A one-dimensional mixture of two Bose gases and three Fermi gases with contact repulsion

Spinless particles fill an infinite line, with ħ = 1, total density 1 and pair potentials λc δ(x − x′). We bound the ground-state energy per particle, E, at λ = 0.02, 0.1, 0.5 and 10.

Species | Density | Mass | c with A | c with B | c with C | c with D | c with E
A (boson) | 0.2 | 1 | 3 | 2 | 0 | 3 | 0
B (boson) | 0.1 | 1.25 | 2 | 2 | 2 | 0 | 1
C (fermion) | 0.1 | 2 | 0 | 2 | – | 1 | 1
D (fermion) | 0.4 | 4 | 3 | 0 | 1 | – | 1
E (fermion) | 0.2 | 4 | 0 | 1 | 1 | 1 | –

Bounds on E and e(γ) are rounded outwards (lower ones down, upper ones up). Gaps come from the printed numbers.

A Lieb–Liniger gas of density n, inverse mass μ and coupling g has the energy density μn³e(γ)/2, with γ = g/(μn). Here e rises from γ at weak coupling to π²/3, and is enclosed from its integral equation, at the unrounded γ. The lowest state of any symmetry is bosonic, so this is a lower bound for any set of species that share μ and g. Split H into such pieces, where the μ's of those that hold a species add to at most its 1/mass, and the g's of those that hold a pair to at most its λc. The pieces' energies add to a lower bound. Like fermions never meet, so their coupling counts as ∞.

λ | Piece | n | μ | g | γ | e(γ) ≥ | Energy
0.02 | CDE | 0.7 | 0.0076 | 0.02 | 3.76 | 1.533 | 0.00200
0.02 | AB | 0.3 | 0.793 | 0.029 | 0.122 | 0.1047 | 0.00112
0.02 | AD | 0.6 | 0.0098 | 0.031 | 5.27 | 1.812 | 0.00192
0.02 | BE | 0.3 | 0.00695 | 0.011 | 5.28 | 1.813 | 0.00017
0.02 | C | 0.1 | 0.4924 | ∞ | ∞ | 3.289 | 0.00081
0.02 | D | 0.4 | 0.2326 | ∞ | ∞ | 3.289 | 0.02448
0.02 | E | 0.2 | 0.23545 | ∞ | ∞ | 3.289 | 0.00310
So E ≥ 0.0336. Unused coupling: AB 0.011, AD 0.029, BC 0.04, BE 0.009.
0.1 | CDE | 0.7 | 0.038 | 0.1 | 3.76 | 1.533 | 0.00999
0.1 | AB | 0.3 | 0.59 | 0.026 | 0.147 | 0.1243 | 0.00099
0.1 | AD | 0.6 | 0.086 | 0.274 | 5.31 | 1.818 | 0.01689
0.1 | BC | 0.2 | 0.15 | 0.074 | 2.47 | 1.201 | 0.00072
0.1 | BE | 0.3 | 0.06 | 0.1 | 5.56 | 1.855 | 0.00150
0.1 | C | 0.1 | 0.312 | ∞ | ∞ | 3.289 | 0.00051
0.1 | D | 0.4 | 0.126 | ∞ | ∞ | 3.289 | 0.01326
0.1 | E | 0.2 | 0.152 | ∞ | ∞ | 3.289 | 0.00200
So E ≥ 0.0458. Unused coupling: AB 0.174, AD 0.026, BC 0.126.
0.5 | CDE | 0.7 | 0.11 | 0.5 | 6.49 | 1.982 | 0.0374
0.5 | AB | 0.3 | 0.66 | 0.52 | 2.63 | 1.248 | 0.0111
0.5 | AD | 0.6 | 0.14 | 0.946 | 11.3 | 2.392 | 0.0362
0.5 | BE | 0.3 | 0.14 | 0.477 | 11.4 | 2.398 | 0.0045
0.5 | A | 0.2 | 0.2 | 0.034 | 0.850 | 0.5634 | 0.0005
0.5 | C | 0.1 | 0.39 | ∞ | ∞ | 3.289 | 0.0006
So E ≥ 0.090. Unused coupling: AB 0.48, AD 0.554, BB 0.003, BC 1, BE 0.023.
10 | CDE | 0.7 | 0.25 | 10 | 57.1 | 3.071 | 0.1317
10 | AB | 0.3 | 0.8 | 20 | 83.3 | 3.137 | 0.0339
10 | A | 0.2 | 0.2 | 10 | 250 | 3.237 | 0.0026
10 | C | 0.1 | 0.25 | ∞ | ∞ | 3.289 | 0.0004
So E ≥ 0.168. Unused coupling: AD 30, BC 20, BE 10.

From above, a group of species shares one Lieb–Liniger wavefunction, with μ averaged over its particles and g over its pairs. Groups that overlap are independent, and add the mean field λc n n′ for each two of their species. Separate domains divide the line; n is then the density inside one, and its energy is weighted by its share.

λ | Group | Domain (share) | n | μ | g | γ | e(γ) ≤ | Energy
0.02 | AB | 1 (1) | 0.3 | 14/15 | 11/225 | 0.175 | 0.1457 | 0.00184
0.02 | C | 1 (1) | 0.1 | 0.5 | ∞ | ∞ | 3.290 | 0.00082
0.02 | D | 1 (1) | 0.4 | 0.25 | ∞ | ∞ | 3.290 | 0.02632
0.02 | E | 1 (1) | 0.2 | 0.25 | ∞ | ∞ | 3.290 | 0.00329
Mean field adds 0.00840, so E ≤ 0.0407.
0.1 | AB | 1 (1) | 0.3 | 14/15 | 11/45 | 0.873 | 0.5755 | 0.00725
0.1 | C | 1 (1) | 0.1 | 0.5 | ∞ | ∞ | 3.290 | 0.00082
0.1 | D | 1 (1) | 0.4 | 0.25 | ∞ | ∞ | 3.290 | 0.02632
0.1 | E | 1 (1) | 0.2 | 0.25 | ∞ | ∞ | 3.290 | 0.00329
Mean field adds 0.04200, so E ≤ 0.0797.
0.5 | A | 1 (0.42) | 10/21 | 1 | 1.5 | 3.15 | 1.391 | 0.0315
0.5 | C | 1 (0.42) | 5/21 | 0.5 | ∞ | ∞ | 3.290 | 0.0047
0.5 | E | 1 (0.42) | 10/21 | 0.25 | ∞ | ∞ | 3.290 | 0.0187
0.5 | B | 2 (0.58) | 5/29 | 0.8 | 1 | 7.25 | 2.071 | 0.0025
0.5 | D | 2 (0.58) | 20/29 | 0.25 | ∞ | ∞ | 3.290 | 0.0782
Mean field adds 0.0238, so E ≤ 0.160.
10 | A | 1 (0.5) | 0.4 | 1 | 30 | 75.0 | 3.122 | 0.0500
10 | CE | 1 (0.5) | 0.6 | 1/3 | ∞ | ∞ | 3.290 | 0.0592
10 | B | 2 (0.5) | 0.2 | 0.8 | 20 | 125 | 3.188 | 0.0051
10 | D | 2 (0.5) | 0.8 | 0.25 | ∞ | ∞ | 3.290 | 0.1053
So E ≤ 0.220.

Method | λ = 0.02 | λ = 0.1 | λ = 0.5 | λ = 10
E ≥, pieces of one species (0.04 s per λ) | 0.0315 | 0.0343 | 0.039 | 0.044
E ≥, pieces of up to two species (0.1 s) | 0.0332 | 0.0442 | 0.080 | 0.128
E ≥, pieces of up to three species (0.1 s) | 0.0336 | 0.0458 | 0.090 | 0.168
E ≥, pieces of up to four species (0.1 s) | 0.0336 | 0.0458 | 0.090 | 0.168
E ≥, pieces of up to five species (0.1 s) | 0.0336 | 0.0458 | 0.090 | 0.168
E ≤, all independent | 0.0408 | 0.0804 | 0.270 | 4.645
E ≤, one group | 0.7896 | 0.7896 | 0.790 | 0.790
E ≤, all apart | 0.2144 | 0.2854 | 0.426 | 0.667
E ≤, best grouping | 0.0407 | 0.0797 | 0.160 | 0.220
best gap/upper bound | 17% | 43% | 44% | 24%